The ground-state spin of Fe₄Gd₂ as a 6-site fragment of the triangular lattice

Sites 1, 3, 4, 6 are Fe³⁺ (s = 5/2); sites 2, 5 are Gd³⁺ (s = 7/2). H = Σ J Sᵢ·Sⱼ over 7 bonds (model values, cm⁻¹):
J = 40 on 1–6
J = 2 on 1–2, 1–5, 2–3, 2–6, 4–5, 5–6
Without diagonalizing, which total spin from 0 to 17 has the least energy E(S)? M is the total Sᶻ.

Bounds are rounded outwards (lower ones down, upper ones up). Differences and the percentage come from the printed bounds.

Lieb–Mattis fails on the loop 1–2–6–1, with its 3 antiferromagnetic bonds. A best collinear state turns 2, 4, 6 down and frustrates 1–5, 2–6, for an energy −355 + 2×35 = −285 and |M| = 0. Others tie with it at |M| = 2.

S(A) sums the spins on the sites A, and a ⊗ b → c gives the sizes of two spins and of their sum. In a coupled state Sᵢ acts as gᵢS(A) (projection theorem), with g = 1 at first. Joining A to B adds the energy K times the product S(A)·S(B), where K = Σ J gᵢgⱼ over the bonds between them:
  S₁ with S₆, 5/2 ⊗ 5/2 → 0: product (0 − 8.75 − 8.75)/2 = −8.75, K = 40, energy −350.
  S₂ with S₃, 7/2 ⊗ 5/2 → 1: product (2 − 15.75 − 8.75)/2 = −11.25, K = 2, energy −22.5; g scales by (15.75 − 11.25)/2 = 9/4 and −5/4.
  S₄ with S₅, 5/2 ⊗ 7/2 → 1: product (2 − 8.75 − 15.75)/2 = −11.25, K = 2, energy −22.5; g scales by (8.75 − 11.25)/2 = −5/4 and 9/4.
  S(2,3) with S(4,5), 1 ⊗ 1 → 0: product (0 − 2 − 2)/2 = −2, K = 0, energy 0.
So min E ≤ −350 − 2×22.5 = −395, with S = 0. DMRG finds nothing lower, which leaves E(0) ≤ −395. Any sector with a lower bound above that is out.

Split H − 11M into solvable pieces, whose minima add up to a lower bound. M′ is a piece's own M:
  36 S₁·S₆ − 5M′ is least at 5/2 ⊗ 5/2 → 0: 36×(−8.75) − 5×0 = −315
  2 S₂·S₃ − 8M′ is least at 7/2 ⊗ 5/2 → 3: 2×(−6.25) − 8×3 = −36.5; likewise S₄·S₅
  S(1,2,6)² − 3M′ is least at spin 1/2: 0.75 − 3×(1/2) = −0.75; likewise S(1,5,6)²
Bonds in several pieces get their full J: 36 + 2×2 = 40 on 1–6 (and bonds equivalent by symmetry). The pieces' fields total 5 + 2×3 = 11 on 1, 6; 8 + 3 = 11 on 2, 5; 8 on 3, 4. The field missing on single spins costs at most 2×3×(5/2) = 15. Subtract the squares' s(s+1) terms, 66.5. The sum is −315 − 2×36.5 − 2×0.75 − 15 − 66.5 = −471, so at M = S, E(S) ≥ −471 + 11S. That reaches −395 at S ≈ 6.91, and excludes S ≥ 7.

A moment bound minimizes ⟨H⟩ requiring only ⟨O†O⟩ ≥ 0 for spin polynomials O of a given degree (at degree 3, scalars and vectors on connected sites), and that S² acts as S(S+1) in the moments used. Optimality adds two facts about a sector's lowest state: ⟨[H, Sᵢ·Sⱼ×Sₖ]⟩ = 0, and ⟨[O, [H, O]]⟩ ≥ 0 for O = Σ c Sᵢ·Sⱼ. Certified bounds on E(S) (costs are for S = 2), with a dash where one wasn't run:
S | multiplets | degree 1 (7 moments, <0.1 s) ≥ | degree 2 (51, <0.1 s) ≥ | + optimality (51, <0.1 s) ≥ | + degree 3 (134, 0.1 s) ≥ | trial ≤
0 | 136 | −397.14 | −395.01 | −395.01 | −395.01 | −395.00
1 | 392 | −399.72 | −395.01 | −395.01 | −395.01 | −394.99
2 | 606 | −398.42 | −395.01 | −395.01 | −395.01 | −394.99
3 | 758 | −395.35 | −391.51 | −391.51 | −391.51 | −390.99
4 | 838 | −391.24 | – | – | – | –
5 | 846 | −386.12 | – | – | – | –
6 | 791 | −379.96 | – | – | – | –
The spins not listed are already excluded.

Degree 1 removes S = 4, 5 and 6; degree 2 removes S = 3; optimality removes none; degree 3 removes none. E(0) is enclosed to 0.01 cm⁻¹ (0.0025% of 395). The bounds don't decide among S = 0, 1 and 2. The trial energy for S = 2 is within 0.01 cm⁻¹ of that for 0, and E(2) is enclosed to 0.02.